Kerr modes with hopping on an infinite decorated chain of three sites per cell

The a are boson annihilation operators, with no limit on the numbers n = a†a. H is the sum of h over all shifts of the site numbers by multiples of 3. Enclose the ground-state energy per cell, e₀, for
  (a) h = 2a₁†a₁ − 2a₂†a₂ + 2a₁†²a₁² + 3a₂†²a₂² + 3a₃†²a₃² − (8a₁ + 8a₂ + 8a₃ + a₂†a₁ + 2a₃†a₁ + 3a₅†a₁ + 3a₆†a₂ + 3a₅†a₃ + h.c.)
  (b) h = 6a₁†a₁ + 6a₂†a₂ + 2a₁†²a₁² + a₂†²a₂² + 2a₃†²a₃² − (2a₁ + 2a₂ + 2a₃ + 6a₂†a₁ + 4a₃†a₁ + 4a₅†a₁ + 3a₆†a₂ + 3a₅†a₃ + h.c.)
  (c) h = 4a₁†a₁ + a₂†a₂ + 4a₃†a₃ + a₁†²a₁² + 3a₂†²a₂² + 3a₃†²a₃² − (4a₁ + 12a₂ + 8a₃ + 3a₂†a₁ + 3a₃†a₁ + 6a₅†a₁ + a₆†a₂ + a₅†a₃ + h.c.)
  (d) h = −2a₁†a₁ + 2a₂†a₂ − 2a₃†a₃ + a₁†²a₁² + a₂†²a₂² + a₃†²a₃² − (8a₁ + 3a₂ + 8a₃ + 2a₂†a₁ + 2a₃†a₁ + 3a₅†a₁ + 2a₆†a₂ + 2a₅†a₃ + h.c.)

Bounds are rounded outwards (lower ones down, upper ones up). Percentages come from the rounded numbers as printed.

(a) With |A|² = A†A, put each term that changes the n's into a square:
  |a₁ − a₂|² = a₁†a₁ + a₂†a₂ − (a₂†a₁ + h.c.)
  2|a₁ − a₃|² = 2a₁†a₁ + 2a₃†a₃ − (2a₃†a₁ + h.c.)
  3|a₁ − a₅|² = 3a₁†a₁ + 3a₅†a₅ − (3a₅†a₁ + h.c.)
  3|a₂ − a₆|² = 3a₂†a₂ + 3a₆†a₆ − (3a₆†a₂ + h.c.)
  3|a₃ − a₅|² = 3a₃†a₃ + 3a₅†a₅ − (3a₅†a₃ + h.c.)
  (8/15)|−5 + 3a₁|² = 40/3 + (24/5)a₁†a₁ − (8a₁ + h.c.)
  (8/15)|−5 + 3a₂|² = 40/3 + (24/5)a₂†a₂ − (8a₂ + h.c.)
  (8/15)|−5 + 3a₃|² = 40/3 + (24/5)a₃†a₃ − (8a₃ + h.c.)
Since a†²a² = n(n − 1), what is left, up to shifts, is −40 and a function of each whole number n:
  2n₁(n₁ − 1) − (44/5)n₁ ≥ −72/5, at n₁ = 3
  3n₂(n₂ − 1) − (84/5)n₂ ≥ −162/5, at n₂ = 3
  3n₃(n₃ − 1) − (64/5)n₃ ≥ −102/5, at n₃ = 3
The squares are nonnegative, so adding all this gives e₀ ≥ −536/5 = −107.2.

For an upper bound, take coherent states with α = (1.5, 1.5, 1.5) in every cell, which replace each a and a† by its α. Then ⟨h⟩ = 2·2.25 − 2·2.25 + 2·5.0625 + 3·5.0625 + 3·5.0625 − 16·1.5 − 16·1.5 − 16·1.5 − 2·2.25 − 4·2.25 − 6·2.25 − 6·2.25 − 6·2.25 = −85.5.

Hence −107.2 ≤ e₀ ≤ −85.5, a gap of 25% of the trial energy's depth below the vacuum (at 0).

(b) Take
  (1/2)|4a₁ − 3a₂|² = 8a₁†a₁ + (9/2)a₂†a₂ − (6a₂†a₁ + h.c.)
  4|a₁ − a₃|² = 4a₁†a₁ + 4a₃†a₃ − (4a₃†a₁ + h.c.)
  (1/5)|5a₁ − 4a₅|² = 5a₁†a₁ + (16/5)a₅†a₅ − (4a₅†a₁ + h.c.)
  3|a₂ − a₆|² = 3a₂†a₂ + 3a₆†a₆ − (3a₆†a₂ + h.c.)
  (1/4)|4a₃ − 3a₅|² = 4a₃†a₃ + (9/4)a₅†a₅ − (3a₅†a₃ + h.c.)
  |−2 + a₁|² = 4 + a₁†a₁ − (2a₁ + h.c.)
  |−2 + a₂|² = 4 + a₂†a₂ − (2a₂ + h.c.)
  |−2 + a₃|² = 4 + a₃†a₃ − (2a₃ + h.c.)
What is left, up to shifts, is −12 and
  2n₁(n₁ − 1) − 12n₁ ≥ −24, at n₁ = 3
  n₂(n₂ − 1) − (159/20)n₂ ≥ −99/5, at n₂ = 4
  2n₃(n₃ − 1) − 12n₃ ≥ −24, at n₃ = 3
So e₀ ≥ −399/5 = −79.8.

For an upper bound, take coherent states with α = (1.6, 2, 1.8) in every cell. Then ⟨h⟩ = 6·2.56 + 6·4 + 2·6.5536 + 16 + 2·10.4976 − 4·1.6 − 4·2 − 4·1.8 − 12·3.2 − 8·2.88 − 8·3.2 − 6·3.6 − 6·3.6 = −62.3776.

Hence −79.8 ≤ e₀ ≤ −62.3776, a gap of 28% of the trial energy's depth below the vacuum (at 0).

(c) Take
  3|a₁ − a₂|² = 3a₁†a₁ + 3a₂†a₂ − (3a₂†a₁ + h.c.)
  (1/2)|2a₁ − 3a₃|² = 2a₁†a₁ + (9/2)a₃†a₃ − (3a₃†a₁ + h.c.)
  (3/10)|4a₁ − 5a₅|² = (24/5)a₁†a₁ + (15/2)a₅†a₅ − (6a₅†a₁ + h.c.)
  |a₂ − a₆|² = a₂†a₂ + a₆†a₆ − (a₆†a₂ + h.c.)
  |a₃ − a₅|² = a₃†a₃ + a₅†a₅ − (a₅†a₃ + h.c.)
  2|−2 + a₁|² = 8 + 2a₁†a₁ − (4a₁ + h.c.)
  6|−2 + a₂|² = 24 + 6a₂†a₂ − (12a₂ + h.c.)
  (4/3)|−3 + 2a₃|² = 12 + (16/3)a₃†a₃ − (8a₃ + h.c.)
What is left, up to shifts, is −44 and
  n₁(n₁ − 1) − (39/5)n₁ ≥ −96/5, at n₁ = 4
  3n₂(n₂ − 1) − (35/2)n₂ ≥ −69/2, at n₂ = 3
  3n₃(n₃ − 1) − (47/6)n₃ ≥ −29/3, at n₃ = 2
So e₀ ≥ −3221/30 ≥ −107.3667.

For an upper bound, take coherent states with α = (2, 1.8, 1.2) in every cell. Then ⟨h⟩ = 4·4 + 3.24 + 4·1.44 + 16 + 3·10.4976 + 3·2.0736 − 8·2 − 24·1.8 − 16·1.2 − 6·3.6 − 6·2.4 − 12·3.6 − 2·2.16 − 2·2.16 = −87.5264.

Hence −107.3667 ≤ e₀ ≤ −87.5264, a gap of 23% of the trial energy's depth below the vacuum (at 0).

(d) Take
  2|a₁ − a₂|² = 2a₁†a₁ + 2a₂†a₂ − (2a₂†a₁ + h.c.)
  2|a₁ − a₃|² = 2a₁†a₁ + 2a₃†a₃ − (2a₃†a₁ + h.c.)
  3|a₁ − a₅|² = 3a₁†a₁ + 3a₅†a₅ − (3a₅†a₁ + h.c.)
  2|a₂ − a₆|² = 2a₂†a₂ + 2a₆†a₆ − (2a₆†a₂ + h.c.)
  2|a₃ − a₅|² = 2a₃†a₃ + 2a₅†a₅ − (2a₅†a₃ + h.c.)
  (4/5)|−5 + 2a₁|² = 20 + (16/5)a₁†a₁ − (8a₁ + h.c.)
  (3/2)|−2 + a₂|² = 6 + (3/2)a₂†a₂ − (3a₂ + h.c.)
  (4/5)|−5 + 2a₃|² = 20 + (16/5)a₃†a₃ − (8a₃ + h.c.)
What is left, up to shifts, is −46 and
  n₁(n₁ − 1) − (61/5)n₁ ≥ −217/5, at n₁ = 7
  n₂(n₂ − 1) − (17/2)n₂ ≥ −45/2, at n₂ = 5
  n₃(n₃ − 1) − (56/5)n₃ ≥ −186/5, at n₃ = 6
So e₀ ≥ −1491/10 = −149.1.

For an upper bound, take coherent states with α = (2.5, 2, 2.5) in every cell. Then ⟨h⟩ = −2·6.25 + 2·4 − 2·6.25 + 39.0625 + 16 + 39.0625 − 16·2.5 − 6·2 − 16·2.5 − 4·5 − 4·6.25 − 6·5 − 4·5 − 4·5 = −129.875.

Hence −149.1 ≤ e₀ ≤ −129.875, a gap of 15% of the trial energy's depth below the vacuum (at 0).